Raising a lower bound a few operators at a time: one C–S σ bond and one unpaired electron of the radical CC#C[S] with its C3–S bond stretched to 2.15 Å

The radical C₃H₃S (SMILES CC#C[S], with its heavy atoms numbered from the left), with its C3–S bond stretched from 1.63 to 2.15 Å. We keep 3 electrons in 3 atom-centred combinations of ROHF/6-31G orbitals of the doublet, and freeze the other 34. They are 1 = sp(C3→S), 2 = p(S→C3), 3 = pz(S).

Let a_p and b_p remove an up and a down electron from orbital p, and E_pq = a_p†a_q + b_p†b_q. Then H = Σ h_pq E_pq + ½ Σ (pq|rs) (E_pq E_rs − δ_qr E_ps) is defined by these rounded integrals, with h_pq = h_qp and (pq|rs) = (qp|rs) = (rs|pq). Any others are set to zero. That can drop small repulsion integrals, apart from their mean field, which we add to h. With that and the rounding, this H is only a model of the active space. Energies are in millihartree.
h11 = −1268, h22 = −1234, h33 = −1137, h12 = −207
(11|11) = 741, (11|22) = 346, (11|33) = 273, (22|22) = 526, (22|33) = 439, (33|33) = 474
(12|12) = 9, (23|23) = 32
(11|12) = 7, (22|12) = 4, (33|12) = −5

E₀ is the lowest energy of this finite-basis H for N↑ = 2 up and N↓ = 1 down electrons. Write u_p = a_p†a_p and d_p = b_p†b_p for the occupations. ⟨H⟩ is linear in the moments, the expectation values of normal-ordered products, which make up the reduced density matrices (RDMs). As H is real, we can take the state to be real, so that a product and its adjoint have the same moment. Minimizing ⟨H⟩ over all values of the moments that meet a chosen set of necessary conditions is a semidefinite program, and gives a lower bound (the variational 2-RDM method, or bootstrap).

The N-representability conditions that we impose are:
- Sum rules: ⟨(N↑ − 2)X⟩ = ⟨(N↓ − 1)X⟩ = 0, where X is 1, a_p†a_q or b_p†b_q.
- Box bounds: a product of occupations has a moment between 0 and 1, and any other moment is within ±0.5.
- ⟨A†A⟩ ≥ 0 for each single operator A that is a product of one or two creators or annihilators.
- The square O†O has ⟨O†O⟩ ≥ 0 for every real combination O of the operators in a chosen basis, so that their moment matrix ⟨A†B⟩ is positive semidefinite. It has a block for each way of changing N↑ and N↓: a†a (with b†b and 1), a†b, b†a, aa, ba, bb, a†a†, a†b†, b†b†, a, b, a† and b†. Complete blocks give the P (pair), Q (hole pair) and G (particle–hole) conditions.

This H is small enough to diagonalize, so we do that first. To make a trial state, we take the main kets of the exact lowest state, and optimize and round their amplitudes. This trial state, which we don't normalize, gives an upper bound. In its kets, pq creates the singlet pair a_p†b_q† + a_q†b_p†, pp creates a_p†b_p†, and a lone p creates a_p†.
ψ = 100|12 3⟩ + 77|11 3⟩ + 60|22 3⟩ + 10|23 1⟩
Its energy is U ≈ −2886.279, and its correlation energy, counted from the determinant of its most occupied natural orbitals, is 25. The orbitals hold 1.08, 0.92 and 1.00 electrons. By the gap we mean U minus the lower bound, and by a gain or loss a rise or fall of the lower bound. We also solve with complete blocks beforehand, and use that bound and E₀ to judge our progress and decide when to stop.

We start with an empty basis. The bound is then −3123.0.

At each step we look for single operators or small groups that would rule out the current minimizer, and shortlist them, mainly by cheap estimates that use ψ. We try each candidate by solving again, and keep the one that raises the bound most per operator. Those that we show or work through are picked afterwards: the winner, and a sample that favours large gains and violations. Choices are made before rounding, and ties or very near ties are broken arbitrarily. Gains, losses and computed bounds follow from the rounded gaps, so a very small gain or loss shows as zero. Moments, matrix entries, weights and other diagnostics are each rounded from unrounded values, so they can disagree in the last digits, or show as zero when small. Numbers are computed in floating point unless they are called proved. Proved bounds are rounded outwards, and the windows between them come from the printed numbers, as do percentages. By the minimizer we mean the optimal moments, taken near their analytic centre if they aren't unique.

The dual solution is a certificate: it writes ⟨H⟩ as the bound plus nonnegative terms, such as weighted squares. A term's slack is its value in ψ, so the slacks add up to the gap and show where the bound, or ψ, falls short. In a tight certificate, an operator's square can therefore have a large weight only if the operator nearly annihilates ψ. A certificate's split into squares isn't unique, so squares that we quote in different places can come from different splits. In tables, O combines the new operators, and perhaps some already in the basis, so that its square has a negative average at the minimizer.

Step 1. The gap is 236.7. We try 22 candidates, and show 10.
Terms with most slack, taking at most one from each block: 64(0.5 + ⟨a2†b2†b3a3⟩) has 32; 64(0.5 + ⟨a2†b3†b2a3⟩) has 30.
The off-diagonal moments that lower the minimizer's energy most, relative to ψ, are ⟨a2†b2†b3a3⟩ = −0.5 (0.00 in ψ; coefficient 64 in ⟨H⟩, counting every term with this moment), ⟨a2†b3†b2a3⟩ = −0.5 (−0.03 in ψ; coefficient 64 in ⟨H⟩) and ⟨a1†b2†b1a2⟩ = −0.5 (0.32 in ψ; coefficient 18 in ⟨H⟩).
add | O | ⟨O†O⟩ | in ψ | gain
a2†a3, b2†b3 | a2†a3 + b2†b3 | −1.0 | 0.44 | 27.2
a3†a2, b3†b2 | a3†a2 + b3†b2 | −1.0 | 0.36 | 27.2
a2†b3, a3†b2 | a2†b3 − a3†b2 | −1.0 | 0 | 32.0
b1†a1, b1†a2 | b1†a1 − b1†a2 | −2.0 | 0.04 | 6.0
b1†a1, b1†a2, b2†a1 | b1†a2 − 0.9 b1†a1 − 0.4 b2†a1 | −2.2 | 0.01 | 15.0
b2a2, b3a3 | b2a2 + b3a3 | −1.0 | 0.13 | 32.0
b3a2, b2a3 | b3a2 + b2a3 | −1.0 | 0.36 | 27.2
a1†b1†, a2†b1† | a1†b1† + a2†b1† | −2.0 | 0.03 | 6.0
a1†b1†, a2†b1†, a2†b2† | a1†b1† + 0.9 a2†b1† + 0.4 a2†b2† | −2.2 | <0.01 | 15.0
a2†b2†, a3†b3† | a2†b2† + a3†b3† | −1.0 | 0.21 | 32.0
We keep a2†b3 and a3†b2.

Step 2. The gap is 204.7. We try 22 candidates, and show 11.
(a) The minimizer has ⟨a2†b3†b2a3⟩ = −0.5 (−0.03 in ψ; coefficient 64 in ⟨H⟩), ⟨u2u3⟩ = 1 (0.49 in ψ), ⟨u3⟩ = 1, ⟨d3⟩ = 0 and ⟨d2d3⟩ = 0. For O = a2†a3 + b2†b3,
⟨O†O⟩ = [⟨u3⟩ − ⟨u2u3⟩] + [⟨d3⟩ − ⟨d2d3⟩] + 2⟨a2†b3†b2a3⟩ = 0.00 + 0.00 − 1.00 = −1.00, against 0.44 in ψ.
Adding a2†a3 and b2†b3 would constrain ⟨a2†b3†b2a3⟩, whose box-bound term has slack 30. They gain 27.2.
(b) The minimizer has ⟨d2⟩ = 0 (0.42 in ψ), ⟨u2d2⟩ = 0 and ⟨u3d3⟩ = 0. For O = a2†b2 − a3†b3,
⟨O†O⟩ = [⟨d2⟩ − ⟨u2d2⟩] + [⟨d3⟩ − ⟨u3d3⟩] + 2⟨a2†b3†b2a3⟩ = 0.00 + 0.00 − 1.00 = −1.00, against 0.23 in ψ.
Adding a2†b2 and a3†b3 would constrain ⟨a2†b3†b2a3⟩, whose box-bound term has slack 30. They gain 27.2, though neither helps alone.
Gains from other candidates: a2†a1 and b1†b2 → 9.0; a1†b2 and a2†b2 → 3.0; a1†b3 → 12.0; b1†a1, b1†a2 and b2†a2 → 14.1; b1†a2 and b2†a1 → 9.0; b3a1 and b3a2 → 11.5; b3a2 and b2a3 → 27.2; a1†b1† and a2†b1† → 6.0; a2†b3† and a3†b2† → 27.2.
We keep a2†a3 and b2†b3. The new certificate has a2†a3 in the square of a2†a3 + 0.87 b2†b3, with weight 37, and its cross terms with a2†a3 supply all of the coefficient 64 of ⟨a2†b3†b2a3⟩ in ⟨H⟩.

Step 3. The gap is 177.5. We try 22 candidates, and show 8.
Terms with most slack: the square of a1†b2 with weight 223 has 29; the square of a1†b1† with weight 144 has 19.
Off the diagonal, the energy is lowered most by ⟨a2†b3†b2a3⟩ = −0.50 (−0.03 in ψ; coefficient 64 in ⟨H⟩), ⟨a1†b2†b1a2⟩ = −0.5 (0.32 in ψ; coefficient 18 in ⟨H⟩), ⟨b1†b2⟩ = 0.5 (0.466 in ψ; coefficient −414 in ⟨H⟩) and ⟨a1†b1†b2a2⟩ = −0.5 (0.17 in ψ; coefficient 18 in ⟨H⟩).
The minimizer has ⟨a1†b1†b2a2⟩ = −0.5 (0.17 in ψ; coefficient 18 in ⟨H⟩), ⟨u1d1⟩ = 0 and ⟨u2d2⟩ = 0. For O = b1a1 + b2a2,
⟨O†O⟩ = ⟨u1d1⟩ + ⟨u2d2⟩ + 2⟨a1†b1†b2a2⟩ = 0.00 + 0.00 − 1.00 = −1.00, against 0.68 in ψ.
Adding b1a1 and b2a2 would constrain ⟨a1†b1†b2a2⟩, whose box-bound term has slack 12. They gain 9.0.
Other candidates:
add | O | ⟨O†O⟩ | in ψ | gain
a1†a2, u3, b1†b2 | a1†a2 − 0.7 u3 + 0.7 b1†b2 | −1.5 | 0.52 | 16.7
a1†a3 | a1†a3 + 0.7 a2†a3 | −0.49 | 0.077 | 11.4
a1†b3 | a1†b3 + a2†b3 | −1.0 | 0 | 12.0
a1†b1†, a1†b2†, a2†b1† | a1†b1† + 0.8 a1†b2† + 0.8 a2†b1† | −2.8 | 0.31 | 13.8
a1†b1†, a2†b1†, a2†b2† | a1†b1† + 0.7 a2†b1† + 0.5 a2†b2† | −1.7 | 0.05 | 15.0
a1†b1†, a2†b2† | a1†b1† + a2†b2† | −1.0 | 0.68 | 9.0
a1†, a2† | a1† + 0.7 a2† | −0.49 | 0.077 | 11.4
We keep a1†b3, which moves an electron from pz(S) to sp(C3→S) and flips its spin.

Step 4. The gap is 165.5. We try 22 candidates, and show 7.
The minimizer has ⟨a1†b2†b1a2⟩ = −0.5 (0.32 in ψ; coefficient 18 in ⟨H⟩), ⟨u1u2⟩ = 0.57 (0.00 in ψ), ⟨u2⟩ = 0.57, ⟨u3⟩ = 0.43, ⟨d2⟩ = 0.43, ⟨d1d2⟩ = 0, ⟨u3a1†a2⟩ = 0.5 and ⟨u3b1†b2⟩ = 0.5. For O = a1†a2 − 0.7 u3 + 0.7 b1†b2,
⟨O†O⟩ = [⟨u2⟩ − ⟨u1u2⟩] + 0.49⟨u3⟩ + 0.49[⟨d2⟩ − ⟨d1d2⟩] − 1.4⟨u3a1†a2⟩ + 1.4⟨a1†b2†b1a2⟩ − 0.98⟨u3b1†b2⟩ = 0.00 + 0.21 + 0.21 − 0.70 − 0.70 − 0.49 = −1.47, against 0.52 in ψ.
Adding a1†a2, u3 and b1†b2 would constrain ⟨a1†b2†b1a2⟩, ⟨u3a1†a2⟩ and ⟨u3b1†b2⟩, whose box-bound terms have slack 15 + 6 + 1 = 22. They gain 16.7, though none of them helps alone.
Other candidates:
add | O | ⟨O†O⟩ | in ψ | gain
a1†a2, u3, b1†b2, b2†b1 | a1†a2 − 0.8 u3 + 0.8 b2†b1 + 0.6 b1†b2 | −2.9 | 0.50 | 21.5
a1†a3 | a1†a3 + 0.7 a2†a3 | −0.49 | 0.077 | 11.4
a1†b1, a1†b2, a2†b1, a2†b2 | a1†b2 − 0.8 a1†b1 + 0.6 a2†b2 − 0.5 a2†b1 | −2.2 | 0.05 | 119.1
a1†b1, a1†b2, a2†b2 | a1†b1 − a1†b2 − 0.8 a2†b2 | −2.3 | 0.45 | 10.8
b1a1, b2a2 | b1a1 + b2a2 | −1.0 | 0.68 | 9.0
a1†b1†, a1†b2†, a2†b1†, a2†b2† | a1†b1† + 0.8 a1†b2† + 0.6 a2†b1† + 0.5 a2†b2† | −2.2 | 0.05 | 42.1
We keep a1†b1, a1†b2, a2†b1 and a2†b2. The operator a1†b1 + a2†b1 puts an electron into the bonding combination of sp(C3→S) and p(S→C3), φ1 + φ2 (where φ_p is orbital p), which already holds 0.97 up electrons. So its square averages to only 0.019 in ψ, against 0.36 for a1†b1 alone. The new certificate has a1†b1 in the square of a2†b1 + 0.6 a1†b1 − 0.06 a1†b2 − 0.04 a2†b2, with weight 340, and its cross terms with a1†b1 supply all of the coefficient 18 of ⟨a1†b2†b1a2⟩ in ⟨H⟩.

Step 5. The gap is 46.4. We try 22 candidates, and show 8.
Off the diagonal, the energy is lowered most by ⟨b1†b2⟩ = 0.5 (0.466 in ψ; coefficient −414 in ⟨H⟩), ⟨a1†b2†b1a2⟩ = 0 (0.32 in ψ; coefficient 18 in ⟨H⟩), ⟨a2†b3†b2a3⟩ = −0.10 (−0.03 in ψ; coefficient 64 in ⟨H⟩) and ⟨a1†b1†b2a2⟩ = 0.01 (0.17 in ψ; coefficient 18 in ⟨H⟩).
The minimizer has ⟨u1b1†b2⟩ = 0.49 (0.25 in ψ; coefficient 14 in ⟨H⟩), ⟨u1⟩ = 0.28 (0.51 in ψ), ⟨u1d1⟩ = 0.26 and ⟨u1d2⟩ = 0.00. For O = b1†a1 + 0.8 b2†a1,
⟨O†O⟩ = [⟨u1⟩ − ⟨u1d1⟩] + 0.64[⟨u1⟩ − ⟨u1d2⟩] − 1.6⟨u1b1†b2⟩ = 0.02 + 0.18 − 0.78 = −0.58, against 0.035 in ψ.
Adding b1†a1 and b2†a1 gains 16.3.
Other candidates:
add | O | ⟨O†O⟩ | in ψ | gain
1, b1†b2 | b1†b2 − 0.4 | −0.24 | 0.21 | 12.3
b3†b1, b3†b2 | b3†b2 − 0.4 b3†b1 | −0.24 | 0.14 | 26.7
a3†b1 | a3†b1 − a3†b2 | −1.0 | 0 | 45.3
b1a1, b2a1 | b2a1 − 0.8 b1a1 | −0.62 | 0.029 | 45.3
a3†b1†, a3†b2† | a3†b1† + a3†b2† | −1.0 | 0.01 | 25.1
b1†b3†, b2†b3† | b1†b3† + 0.4 b2†b3† | −0.24 | 0.14 | 26.7
b1, b2 | b2 − 0.4 b1 | −0.24 | 0.14 | 26.7
We keep a3†b1, which moves an electron from sp(C3→S) to pz(S) and flips its spin.

If a square averages to −v at the minimizer, forcing it up to zero should raise the bound by about kv²/2, where k is its stiffness. A new operator often gains more than that, since it allows other squares too. One extra solve gives the stiffness of every square: 1/k = gᵀ(∇²Φ)⁻¹g, where g is the gradient of that average with respect to the independent moments, and Φ = −μ Σ log det is the interior-point solver's barrier, summed over the blocks and scalar inequalities, at the central path's point with μ = gap/200. These estimates can be a poor guide, so we leave them out at steps where box bounds account for much of the gap.

Step 6. The gap is 1.060. We try 11 candidates, and show 5.
Slack in each block or other part of the certificate, leaving out any that rounds to zero: single operators 0.16, a†a 0.89, a†b 0.01.
Terms with most slack: the square of b2†b3 + 0.13 a2†a3 with weight 252 has 0.89.
(a) The minimizer has ⟨a2†b3†b2a3⟩ = −0.065 (−0.032 in ψ; coefficient 64 in ⟨H⟩), ⟨u2d3⟩ = 0.002 and ⟨u3d2⟩ = 0.42. For O = b3a2 + 0.2 b2a3,
⟨O†O⟩ = ⟨u2d3⟩ + 0.04⟨u3d2⟩ + 0.4⟨a2†b3†b2a3⟩ = 0.0020 + 0.0168 − 0.0260 = −0.0072, against 0.0075 in ψ.
Adding b3a2 and b2a3 would give the enlarged matrix the lowest eigenvalue −0.0084, whose eigenvector's square has stiffness 12000, which suggests a gain of 0.42. They gain 0.607.
(b) The minimizer has ⟨a1†b3†b1a3⟩ = 0 (0.04 in ψ; coefficient 0 in ⟨H⟩), ⟨d1⟩ = 0.57, ⟨d2⟩ = 0.42, ⟨d3⟩ = 0.008, ⟨u1d1⟩ = 0.21, ⟨u2d2⟩ = 0.13, ⟨u3d3⟩ = 0.008 and ⟨a1†b2†b1a2⟩ = 0.324. For O = a3†b3 − 0.8 a2†b2 − 0.6 a1†b1,
⟨O†O⟩ = [⟨d3⟩ − ⟨u3d3⟩] + 0.64[⟨d2⟩ − ⟨u2d2⟩] + 0.36[⟨d1⟩ − ⟨u1d1⟩] + 1.6⟨a2†b3†b2a3⟩ + 1.2⟨a1†b3†b1a3⟩ − 0.96⟨a1†b2†b1a2⟩ = 0.000 + 0.186 + 0.130 − 0.104 + 0.000 − 0.311 = −0.099, against less than 0.001 in ψ.
Adding a3†b3 would give eigenvalue −0.055 and stiffness 0.16, so we expect less than 0.001. It gains 1.050.
(c) The minimizer has ⟨a2†b3†b2a3⟩ = −0.065 (−0.032 in ψ; coefficient 64 in ⟨H⟩) and ⟨a2†b3†b1a3⟩ = 0 (−0.028 in ψ; coefficient 0 in ⟨H⟩). For A = a3†a2, B = b3†b2 and C = b3†b1,
⟨A†A⟩ = ⟨u2⟩ − ⟨u2u3⟩ = 0.000
⟨A†B⟩ = ⟨a2†b3†b2a3⟩ = −0.065, ⟨B†B⟩ = ⟨d2⟩ − ⟨d2d3⟩ = 0.42
⟨A†C⟩ = ⟨a2†b3†b1a3⟩ = 0, ⟨B†C⟩ = ⟨b1†b2⟩ − ⟨d3b1†b2⟩ = 0.46, ⟨C†C⟩ = ⟨d1⟩ − ⟨d1d3⟩ = 0.57
So O = A + 0.6B − 0.5C has ⟨O†O⟩ = −0.060, against 0.0082 in ψ.
Adding a3†a2, b3†b1 and b3†b2 would give eigenvalue −0.039 and stiffness 0.13, so we expect less than 0.001. They gain 0.553, and separately they gain 0.023, 0.000 and 0.000.
Gains from other candidates: a1†a3 → 0.000; a1†b3†, a2†b3† and a3†b2† → 0.311.
We keep a3†b3, which flips the spin in pz(S). To see why a3†b3 and a2†b2 go together, note that a3†b3|23 1⟩ = a2†b2|12 3⟩. These kets have amplitudes 10 and 100 in ψ, so they cancel in a3†b3 − 0.1 a2†b2. Its square averages to 0.000036 in ψ, against 0.0036 for a3†b3 alone. The new certificate has a3†b3 in the square of a3†b3 − 0.11 a2†b2, with weight 296, and its cross terms with a3†b3 supply all of the coefficient 64 of ⟨a2†b3†b2a3⟩ in ⟨H⟩.

With 11 operators added, the bound is −2886.289 and the gap is 0.010. We stop here, because little is left to gain in this way.

Completing every block, which gives all of P, Q and G, would leave a gap of 0.010. Adding the T1 and T2 conditions as well, ⟨O†O + OO†⟩ ≥ 0 for every cubic O, would leave 0.010.

To see which of the first 5 choices still matter, we take each out of the final basis in turn:
operators | gain when added | loss if removed now
a2†b3, a3†b2 | 32.0 | 180.7
a2†a3, b2†b3 | 27.2 | 0.000
a1†b3 | 12.0 | 47.1
a1†b1, a1†b2, a2†b1, a2†b2 | 119.1 | 165.5
a3†b1 | 45.3 | 43.6

For a proof in whole numbers, we take the conditions that we chose, and leave out operators or split blocks wherever that loses little. We then search for whole numbers near their sum-of-squares certificate for 10⟨H⟩, by lattice reduction and simulated annealing. Each Gram matrix Z below is given by its lower triangle. It is positive semidefinite, since in Gaussian elimination every pivot is positive, and so Σ Z_AB ⟨A†B⟩ ≥ 0.

a1†b2: 6533
a2†b1: −90 5003
a2†b2: 2080 −2050 3053
a3†b3: 0 0 −320 2938
a1†b1: −2080 2050 −90 0 2733
Pivots: 6533, 5002, 1574, 2873, 0.07

a1†b3: 5476
a3†b1: 0 5396
a3†b2: 0 −1960 3586
a2†b3: 2170 0 −320 2136
Pivots: 5476, 5396, 2874, 1240

Sum rules: (N↑ − 2)(−9648 + 1015 u1 − 100 a1†a2 + 2355 u2 + 1715 u3 + 8126 d1 − 4020 b1†b2 + 7976 d2 + 6189 d3) + (N↓ − 1)(−9560 + 2017 u1 + 4240 a1†a2 + 337 u2 − 117 d1 − 100 b1†b2 + 1226 d2 + 580 d3)
Subtract the averages of all these from 10⟨H⟩. For example, these coefficients of 10⟨H⟩ split as follows:
⟨a1†a2⟩: −4140 = −4140 (sum rules)
⟨b1†b2⟩: −4140 = −12180 (a†b) + 8040 (sum rules)
⟨u1b1†b2⟩: 140 = 4160 (a†b) − 4020 (sum rules)
⟨u3a1†a2⟩: −100 = −100 (sum rules)
⟨d1a1†a2⟩: 140 = −4100 (a†b) + 4240 (sum rules)
⟨a1†b2†b1a2⟩: 180 = 180 (a†b)
⟨u3b1†b2⟩: −100 = 3920 (a†b) − 4020 (sum rules)
The remainder is −28856 − 7⟨u3⟩ + 18⟨d3⟩ + 1489⟨u3d3⟩ + 2261⟨d1d2⟩ + 2267⟨d1d3⟩ + 2264⟨d2d3⟩, which by the box bounds is at least −28863.
So E₀ ≥ −28863/10. The computed bound was −2886.289, so this shorter proof gives up 0.011.

With the trial state, we have proved −2886.300 ≤ E₀ ≤ −2886.279, a window of 0.021, or 0.084% of ψ's correlation energy. Our earlier diagonalization gave E₀ ≈ −2886.289, so the lower bound is off by 0.011 and the upper by 0.010.